A stack of six layers of electrons and holes

Fermions with the Coulomb interaction fill parallel planes, each with density 1/(πr_s²) and a neutralizing background in that plane, with no tunnelling. In Hartree units, we bound the ground-state energy per particle, ε, for d = 2, 4 and 8.

Layer | Height z | Charge | r_s | Flavours | Principal masses
1 | 0 | −1 | 3 | 6 | 1
2 | d | −1 | 5 | 2 | 1, 4
3 | 3d | −1 | 4 | 1 | 1, 5
4 | 4d | 1 | 3 | 2 | 2, 18
5 | 5d | −1 | 4 | 2 | 0.5
6 | 7d | 1 | 8 | 6 | 1, 2

Bounds on ε are rounded outwards (lower ones down, upper ones up). Gaps and the trial's gain come from the printed numbers.

A layer with ν flavours has kinetic energy at least t = 1/(ν m r_s²), and its Fermi sea has the exchange energy −8/(3π√ν r_s), with m the masses' geometric mean and exchange reduced by the ellipse. From above, each layer is independently a sea, a polarized sea or a crystal (a polarized determinant of Gaussians on a triangular lattice). Let x be its share of the particles.

Layer | Share x | t | Exchange | Best state | Kinetic | Potential
1 | 1600/5801 | 0.01852 | −0.116 | polarized | 0.1111 | −0.2829
2 | 576/5801 | 0.01000 | −0.117 | crystal | 0.0359 | −0.1887
3 | 900/5801 | 0.02795 | −0.204 | crystal | 0.0476 | −0.2296
4 | 1600/5801 | 0.00926 | −0.186 | crystal | 0.0534 | −0.3247
5 | 900/5801 | 0.06250 | −0.150 | sea | 0.0625 | −0.1501
6 | 225/5801 | 0.00184 | −0.0430 | crystal | 0.0203 | −0.1218
So Σxt = 0.02276 and ε ≤ −0.183.

From below (Onsager, Lieb–Narnhofer), smear each charge of layer i, and its background, over a ball of radius Rᵢ, and let zᵢⱼ be the layers' distances. By Newton's theorem that can only lower repulsion, and leaves attraction alone if Rᵢ + Rⱼ ≤ zᵢⱼ. The smeared energy is positive, once the self-energies 3x/(5R) are added. A sheet's potential is −2πn|z|, so unsmearing the backgrounds costs xᵢ⟨|zᵢⱼ + h − h′| − zᵢⱼ⟩/r_s,j² for each ordered pair of layers, h and h′ being heights in their balls. Within a layer that's 18xR/(35r_s²). For hollow shells 3/5 and 18/35 become 1/2 and 2/3.

d = 2 | 1 | 2 | 3 | 4 | 5 | 6
R | 2.95 | 3.25 | 1.03 | 0.97 | 1.03 | 2.97
R/r_s | 0.98 | 0.65 | 0.26 | 0.32 | 0.26 | 0.37
self-energy | 0.05610 | 0.01833 | 0.09038 | 0.17061 | 0.09038 | 0.00784
own background | 0.04649 | 0.00664 | 0.00514 | 0.01529 | 0.00514 | 0.00093
Opposite charges about touch for 3–4 (1.03 + 0.97 ≤ 2), 4–5 (0.97 + 1.03 ≤ 2) and 5–6 (1.03 + 2.97 ≤ 4). The overlap 1–2 (2.95 + 3.25 > 2) costs 0.00695. The remaining overlap 2–3 costs less than 0.00001. So ε ≥ 0.02276 − 0.43364 − 0.07963 − 0.00696, which certifies −0.498.

d = 4 | 1 | 2 | 3 | 4 | 5 | 6
R | 3.13 | 4.21 | 2.12 | 1.88 | 2.12 | 5.88
R/r_s | 1.0 | 0.84 | 0.53 | 0.63 | 0.53 | 0.74
self-energy | 0.05287 | 0.01415 | 0.04391 | 0.08803 | 0.04391 | 0.00396
own background | 0.04933 | 0.00860 | 0.01057 | 0.02963 | 0.01057 | 0.00183
Opposite charges about touch for 3–4 (2.12 + 1.88 ≤ 4), 4–5 (1.88 + 2.12 ≤ 4) and 5–6 (2.12 + 5.88 ≤ 8). The overlap 1–2 (3.13 + 4.21 > 4) costs 0.00141. So ε ≥ 0.02276 − 0.24683 − 0.11053 − 0.00141, which certifies −0.337.

d = 8 | 1 | 2 | 3 | 4 | 5 | 6
R | 3.2 | 5.4 | 4.3 | 3.2 | 4.3 | 8.6
R/r_s | 1.1 | 1.1 | 1.1 | 1.1 | 1.1 | 1.1
self-energy | 0.05172 | 0.01103 | 0.02165 | 0.05172 | 0.02165 | 0.00271
own background | 0.05043 | 0.01103 | 0.02144 | 0.05043 | 0.02144 | 0.00268
The overlap 1–2 costs less than 0.00001. So ε ≥ 0.02276 − 0.16048 − 0.15745 − 0.00001, which certifies −0.296.

ε ≥ | d = 2 | d = 4 | d = 8
equal shells | −0.535 (R = 1) | −0.341 (R = 2) | −0.315 (R = 3)
unequal shells | −0.452 | −0.327 | −0.308
unequal balls | −0.498 | −0.337 | −0.296
best gap/0.206, the trial's gain over Σxt | 131% | 70% | 55%